Six strictly correlated electrons in a row of four Gaussian dots

On a continuous line, the density ρ is a sum of normalized peaks, with weights 1 for exp(−0.25x²), 2.5 for exp(−0.25(x − 4)²), 0.5 for exp(−(x − 7)²) and 2 for exp(−0.5(x − 9)²). Pairs at distance d repel with w = 1/d − 1/√(d² + 16). V is the least mean repulsion of any plan, a joint distribution of the six positions with density ρ.

Bounds on the repulsion are rounded outwards (lower ones down, upper ones up). Gaps come from the printed numbers.

Let N(x) be the mean number to the left of x. For falling, convex w, Seidl's plan is optimal (Colombo, De Pascale and Di Marino): draw t uniformly from (0, 1), and put the electrons where N(x) = t, t + 1, t + 2, t + 3, t + 4 and t + 5. It keeps the count in every interval as steady as whole numbers allow. Here the electrons' territories meet at x = 1.65, 3.65, 5.19, 7.51 and 9.00.

To bound its energy, cut t into K equal slices. Since w is convex, a pair's mean repulsion in a slice is at least w at its mean distance (Jensen), and at most the chord of w there, drawn across all distances that the positions' ranges allow (w at the least, if they are unbounded). For K = 5, with the chords from unrounded positions:
t | ranges of the positions | mean positions | repulsion ≥ | ≤
0 to 0.2 | −∞ to −1.19, 1.65 to 2.22, 3.65 to 3.93, 5.19 to 5.62, 7.51 to 7.88, 9.00 to 9.25 | −1.980, 1.945, 3.791, 5.397, 7.695, 9.127 | 1.87 | 2.10
0.2 to 0.4 | −1.19 to −0.37, 2.22 to 2.66, 3.93 to 4.22, 5.62 to 6.15, 7.88 to 8.20, 9.25 to 9.52 | −0.76, 2.45, 4.07, 5.88, 8.04, 9.39 | 2.02 | 2.18
0.4 to 0.6 | −0.37 to 0.32, 2.66 to 3.03, 4.22 to 4.51, 6.15 to 6.66, 8.20 to 8.49, 9.52 to 9.84 | −0.022, 2.851, 4.360, 6.407, 8.350, 9.677 | 2.12 | 2.27
0.6 to 0.8 | 0.32 to 0.99, 3.03 to 3.35, 4.51 to 4.82, 6.66 to 7.10, 8.49 to 8.75, 9.84 to 10.28 | 0.65, 3.19, 4.66, 6.88, 8.62, 10.04 | 2.16 | 2.32
0.8 to 1 | 0.99 to 1.65, 3.35 to 3.65, 4.82 to 5.19, 7.10 to 7.51, 8.75 to 9.00, 10.28 to ∞ | 1.33, 3.50, 5.00, 7.31, 8.88, 10.76 | 2.08 | 2.51

Averaging over the slices, with the last upper bound standing for V in gap/V:
K | V ≥ | V ≤ | gap/V | time
1 | 1.99 | no bound | – | 0.03 s
2 | 2.03 | 3.61 | 77% | 0.03 s
5 | 2.050 | 2.276 | 11% | 0.07 s
20 | 2.0606 | 2.0769 | 0.79% | 0.2 s
100 | 2.06132 | 2.06241 | 0.053% | 1 s
500 | 2.061391 | 2.061489 | 0.0048% | 6 s

The dual certificate is the Kantorovich potential u, whose slope at x is the leftward force from the other electrons when one is at x. With u(−∞) = 0, uncertified and from unrounded positions:
x | ρ | N(x) | the others | u′ | u
−3 | 0.030 | 0.017 | 1.7, 3.7, 5.2, 7.5, 9.0 | 0.04 | 0.10
−2 | 0.10 | 0.079 | 1.9, 3.8, 5.3, 7.7, 9.1 | 0.07 | 0.15
−1 | 0.22 | 0.240 | 2.3, 4.0, 5.7, 7.9, 9.3 | 0.10 | 0.23
0 | 0.30 | 0.506 | 2.9, 4.4, 6.4, 8.4, 9.7 | 0.14 | 0.35
1 | 0.29 | 0.803 | 3.4, 4.8, 7.1, 8.8, 10.3 | 0.22 | 0.53
2 | 0.36 | 1.118 | −1.7, 3.8, 5.4, 7.7, 9.1 | 0.31 | 0.81
3 | 0.58 | 1.582 | 0.3, 4.5, 6.6, 8.5, 9.8 | 0.40 | 1.17
4 | 0.71 | 2.248 | −1.0, 2.3, 5.7, 8.0, 9.3 | 0.01 | 1.45
5 | 0.56 | 2.902 | 1.3, 3.5, 7.3, 8.9, 10.7 | −0.26 | 1.26
6 | 0.37 | 3.345 | −0.6, 2.5, 4.1, 8.1, 9.4 | −0.08 | 1.07
7 | 0.46 | 3.753 | 0.8, 3.3, 4.7, 8.7, 10.2 | 0.17 | 1.12
8 | 0.60 | 4.272 | −0.9, 2.4, 4.0, 5.8, 9.3 | 0.29 | 1.36
9 | 0.80 | 4.998 | 1.6, 3.6, 5.2, 7.5, 12.1 | −0.42 | 1.47
10 | 0.48 | 5.683 | 0.6, 3.2, 4.6, 6.8, 8.6 | −0.60 | 0.86
11 | 0.11 | 5.954 | 1.5, 3.6, 5.1, 7.4, 8.9 | −0.29 | 0.43

Moving the peaks, with their shapes fixed (K = 200):
centres | V ≥ | V ≤
0, 2, 3.5, 4.5 | 4.83970 | 4.84033
0, 3, 5.25, 6.75 | 2.99328 | 2.99375
0, 6, 10.5, 13.5 | 1.36551 | 1.36583
0, 8, 14, 18 | 1.15481 | 1.15512